A particle in a floor plan of 15 rectangles

· · A · · ·
· B C D E ·
· F G H I J
K L M N O ·

The columns are 1, 2, 3, 4, 3 and 3 wide, and the rows, from the top, 4, 4, 2 and 1 high. Bound the lowest eigenvalue λ of the continuum −∇² in the lettered region, with ψ = 0 on its walls. How much does λ rise when one rectangle is removed?

Bounds, including those on each rise, are rounded outwards (lower ones down, upper ones up). Gaps and rises come from the printed bounds.

Enlarging the region lowers λ, so the enclosing 16×11 box gives λ ≥ π²(1/256 + 1/121) ≥ 0.1201. Rounding it into a disc of the same area 103 also lowers it (Faber–Krahn), so λ ≥ 2.4048²π/103 ≥ 0.1763. Along a wall-to-wall chord of length ℓ, the kinetic energy is at least π²/ℓ² per unit probability. Summed over the axis-parallel chords through a point, 1/ℓ² is 1/225 + 1/121 = 346/27225 in G; 1/169 + 1/121 = 290/20449 in M; 1/144 + 1/121 = 265/17424 in C; 1/225 + 1/49 = 274/11025 in F, H and I; 1/169 + 1/49 = 218/8281 in L, N and O; 1/144 + 1/49 = 193/7056 in B, D and E; and no less in A, J and K. So λ ≥ 346π²/27225 ≥ 0.1254.

The inscribed 12×7 rectangle BCDEFGHILMNO gives λ ≤ 193π²/7056 ≤ 0.2700. A better trial state mixes the normalized ground states of two rectangles, each extended by zero: u₁ on BCDEFGHILMNO (12×7, level 0.2700) and u₂ on ACGM (3×11, level 1.179). Where they overlap, (∫uᵢuⱼ, ∫∇uᵢ·∇uⱼ) is (0.386, 0.0581) for u₁u₂. These are rounded to the safe side, and ψ = 25u₁ + u₂ has ∫ψ² ≥ 645.3 and ∫|∇ψ|² ≤ 172.834, so λ ≤ 0.2679.

Hersch's method gives each shared edge its own number p, and adds p∫ψ² over that edge to the energy on one side and −p∫ψ² on the other, which changes nothing in total. Each rectangle then separates into intervals with these Robin coefficients at their ends (∞ at walls), and λ is at least the lowest rectangle's level. The table gives each interval's two coefficients and its ground state, with rounded constants and coordinates measured within the rectangle, and adds up the exact levels, each rounded down.

rectangle | x ends: ground state | y ends: ground state | level ≥
A | (∞, ∞): sin(πx/3) | (−0.92, ∞): sinh(0.919(4−y)) | 1.0966 − 0.8443 = 0.2523
B | (∞, −0.49): sin(0.122x) | (0.19, ∞): sin(0.486(4−y)) | 0.0149 + 0.2360 = 0.2509
C | (0.49, 0.01): cos(0.334x − 0.97) | (0.12, 0.92): sin(0.374(4−y) + 0.39) | 0.1116 + 0.1397 = 0.2513
D | (−0.01, 0.25): cos(0.207x + 0.048) | (0.12, ∞): sin(0.457(4−y)) | 0.0430 + 0.2087 = 0.2517
E | (−0.25, ∞): sin(0.282(3−x)) | (0.05, ∞): sin(0.422(4−y)) | 0.0792 + 0.1782 = 0.2574
F | (∞, −0.41): sin(0.361x) | (0.9, −0.19): sin(0.351y + 0.37) | 0.1302 + 0.1235 = 0.2537
G | (0.41, −0.06): sin(0.260x + 0.56) | (0.94, −0.12): sin(0.434y + 0.43) | 0.0674 + 0.1885 = 0.2559
H | (0.06, 0.26): cos(0.256x − 0.23) | (0.93, −0.12): sin(0.432y + 0.44) | 0.0654 + 0.1869 = 0.2523
I | (−0.26, 1.48): sin(0.0991(3−x) + 0.067) | (0.95, −0.05): sin(0.495y + 0.48) | 0.0098 + 0.2449 = 0.2547
J | (−1.48, ∞): sinh(1.48(3−x)) | (∞, ∞): sin(πy/2) | −2.1892 + 2.4674 = 0.2782
K | (∞, −3.11): sinh(3.10x) | (∞, ∞): sin(πy) | −9.5935 + 9.8696 = 0.2761
L | (3.11, −0.46): sinh(0.196x + 0.063) | (∞, −0.9): sin(0.542y) | −0.0385 + 0.2940 = 0.2555
M | (0.46, −0.05): sin(0.282x + 0.55) | (∞, −0.94): sin(0.422y) | 0.0794 + 0.1778 = 0.2572
N | (0.05, 0.21): cos(0.235x − 0.21) | (∞, −0.93): sin(0.455y) | 0.0551 + 0.2070 = 0.2621
O | (−0.21, ∞): sin(0.339(3−x)) | (∞, −0.95): sin(0.385y) | 0.1145 + 0.1485 = 0.2630

Hence λ ≥ 0.2509, set by B. Subdividing tightens this. Each row below uses the optimal p on its grid for the lower bound, and Rayleigh–Ritz with piecewise biquadratic functions for the upper one. Graded parts grow as 1:3:5:… from both ends.

parts per side | numbers p | functions | lower | upper | gap/upper | time
1 | 20 | 41 | 0.2527 | 0.2617 | 3.4% | 6 ms
2 equal | 100 | 201 | 0.2544 | 0.2598 | 2.1% | 20 ms
4 equal | 440 | 881 | 0.2566 | 0.2593 | 1.0% | 50 ms
8 equal | 1840 | 3681 | 0.2578 | 0.2591 | 0.50% | 0.2 s
8 graded | 1840 | 3681 | 0.25838 | 0.25891 | 0.20% | 0.2 s
16 graded | 7520 | 15041 | 0.25873 | 0.25889 | 0.062% | 0.7 s

The certificate's 0.2509 closes 90% of the gap between Faber–Krahn's 0.1763 and the upper bound 0.25889.

Removing a rectangle can only raise λ. The same method encloses the new level, here for seven of the rectangles, favouring the well-occupied ones, beside the (uncertified) probability that each held before. Rises are measured from [0.25873, 0.25889].

removed | probability | lower | upper | rise
C, which cuts off A | 23% | 0.3853 | 0.3858 | 48% to 50%
D | 35% | 0.5421 | 0.5431 | 109% to 110%
F | 1.0% | 0.2807 | 0.2812 | 8.4% to 8.7%
G | 10% | 0.3621 | 0.3630 | 39% to 41%
H | 18% | 0.4521 | 0.4539 | 74% to 76%
I, which cuts off J | 3.0% | 0.2928 | 0.2934 | 13% to 14%
M | 0.5% | 0.2860 | 0.2866 | 10% to 11%